Closed-form bounds for a benzenoid C₃₁H₁₇ radical of eight rings in the Hubbard model

The molecule is C₃₁H₁₇, with the SMILES [CH]1C=CC=C2C=C3C(=CC=C4C3=CC3=CC5=CC=CC6=CC=C7C=CC4=C3C7=C65)C=C12. Its 31 carbons, numbered in that order, have one π orbital each, and the 38 bonds are 1–2–…–29, 30–31, 1–31, 5–31, 7–12, 8–30, 11–26, 14–27, 16–29, 20–29 and 23–28. The Hamiltonian is H = −t Σ hᵢⱼ + U Σ nᵢ↑nᵢ↓, where hᵢⱼ = Σσ (c†ᵢσ cⱼσ + h.c.) hops along a bond. Here t = 1 and U = 1, so energies are in units of t.

We bracket E₀, the lowest energy of this finite lattice model with 31 π electrons, from the bond graph and its spectrum. Working figures are rounded, while bounds come from interval arithmetic.

Bounds are rounded outwards (lower ones down, upper ones up), and working figures to the nearest. Gaps and percentages come from the printed bounds.

The graph is bipartite, with the 16 atoms 1, 3, 5, 7, 9, 11, 13, 15, 17, 19, 21, 23, 25, 27, 29 and 30 on one sublattice and 15 on the other, so by Lieb's theorem the ground state has spin 1/2. Its adjacency matrix A has one zero eigenvalue, and the others are ±x, where y = x² solves y¹⁵ − 38y¹⁴ + 644y¹³ − … − 3831 = 0. So x = 2.63102, 2.44005, 2.20043, 1.96999, 1.87183, 1.58049, 1.49991, 1.35495, 1.23537, 1.20777, 1 (twice), 0.85610, 0.60707 and 0.47706. Dropping the repulsion gives E₀ ≥ −2Σx ≥ −43.865.

Langer and Mattis's bound splits H − 7.75 by spin, into two copies of Tσ + 0.25Σsᵢ(nᵢσ − ½), where Tσ is one spin's hopping and sᵢ = 2nᵢ,−σ − 1 = ±1 is conserved. With s the diagonal matrix of those signs, each is at least −½tr√(A² + 0.0625 − 0.25(As + sA)). Changing sign on one sublattice reverses only the last term, so by concavity it can be dropped:
E₀ ≥ 7.75 − tr√(A² + 0.0625) ≈ 7.75 − 2(2.6429 + 2.4528 + 2.2146 + 1.9858 + 1.8885 + 1.6001 + 1.5206 + 1.3778 + 1.2604 + 1.2334 + 2×1.0308 + 0.8919 + 0.6565 + 0.5386) − 0.25 = −37.1510, and the certified bound is E₀ ≥ −37.151.

Counting closed walks avoids the eigenvalues. From tr A² = 76, Jensen's inequality gives E₀ ≥ 7.75 − 31√(76/31 + 0.0625) ≥ −41.404. The graph has 38 bonds, 59 two-bond paths, 92 three-bond paths, 14 three-armed stars and eight 6-cycles, so tr A⁴ = 2×38 + 4×59 = 312 and tr A⁶ = 2×38 + 12×59 + 6×92 + 12×14 + 12×8 = 1600. The Gauss rule with these moments of y = x² has nodes at the roots of 487y² − 3236y + 3032, 1.1287 and 5.5161, with weights 21.6526 and 9.3474. It can only overestimate √(y + 0.0625), whose fourth derivative is negative, so E₀ ≥ −37.960, which recovers 81% of the 4.253 that Jensen lost.

For upper bounds, let the two spins fill the negative levels of −A with opposite staggered potentials ±Δ. At Δ = 0.05, with ω = √(x² + Δ²), each eigenvalue ±x contributes −x²/ω to the hopping energy and Δ/ω to the total staggered moment.

x | eigenvalues | ω | x²/ω | Δ/ω
2.63102 | 2 | 2.63150 | 2.63054 | 0.01900
2.44005 | 2 | 2.44056 | 2.43954 | 0.02049
2.20043 | 2 | 2.20100 | 2.19986 | 0.02272
1.96999 | 2 | 1.97062 | 1.96936 | 0.02537
1.87183 | 2 | 1.87250 | 1.87116 | 0.02670
1.58049 | 2 | 1.58128 | 1.57970 | 0.03162
1.49991 | 2 | 1.50074 | 1.49908 | 0.03332
1.35495 | 2 | 1.35587 | 1.35403 | 0.03688
1.23537 | 2 | 1.23638 | 1.23436 | 0.04044
1.20777 | 2 | 1.20880 | 1.20674 | 0.04136
1.00000 | 4 | 1.00125 | 0.99875 | 0.04994
0.85610 | 2 | 0.85756 | 0.85464 | 0.05830
0.60707 | 2 | 0.60913 | 0.60502 | 0.08208
0.47706 | 2 | 0.47967 | 0.47446 | 0.10424
0.00000 | 1 | 0.05000 | 0.00000 | 1.00000

The hopping energy is −43.83198, and the moment per atom is m = 0.073703. Each atom's double occupancy is (1 − mᵢ²)/4, and uneven moments only lower the total, so this spin-density wave's repulsion is at most 7.75(1 − m²) ≈ 7.70790, and E₀ ≤ −36.124. A self-consistent unrestricted determinant reaches −36.152, with |n↑ − n↓| = 0.29 (15), 0.20 (13), 0.15 (17, 19), 0.10 (9, 11), 0.06 (21, 25), 0.05 (23, 30), 0.04 (14), 0.03 (10, 12, 16, 18, 29), 0.02 (6, 7, 20, 22, 24, 26, 27, 28) and 0.01 (1, 2, 3, 4, 5, 8, 31) on the atoms in brackets.

A product of singlets puts the six-electron ground state on the hexagons {1, 2, 3, 4, 5, 31}, {7, 8, 9, 10, 11, 12}, {16, 17, 18, 19, 20, 29} and {23, 24, 25, 26, 27, 28} (at most −6.6011 each) and the two-electron one on 14–15 and 21–22 (0.5 − √4.25 = −1.5616 each), and leaves one electron on each of atoms 6, 13 and 30. The other 12 bonds average to zero, so E₀ ≤ −29.527.

With the unrestricted determinant, −37.151 ≤ E₀ ≤ −36.152, a gap of 2.8% of that state's binding energy from separate atoms. The ground state is also a trial state at any other U′, with energy E₀ + (U′ − 1)D, where D = Σ⟨nᵢ↑nᵢ↓⟩. Langer and Mattis's bound is −43.865 at U′ = 0 and −29.626 at U′ = 2.5, so (−29.626 + 36.152)/1.5 ≤ D ≤ (−36.152 + 43.865)/1. The mean double occupancy D/31 therefore lies between 0.140 and 0.249.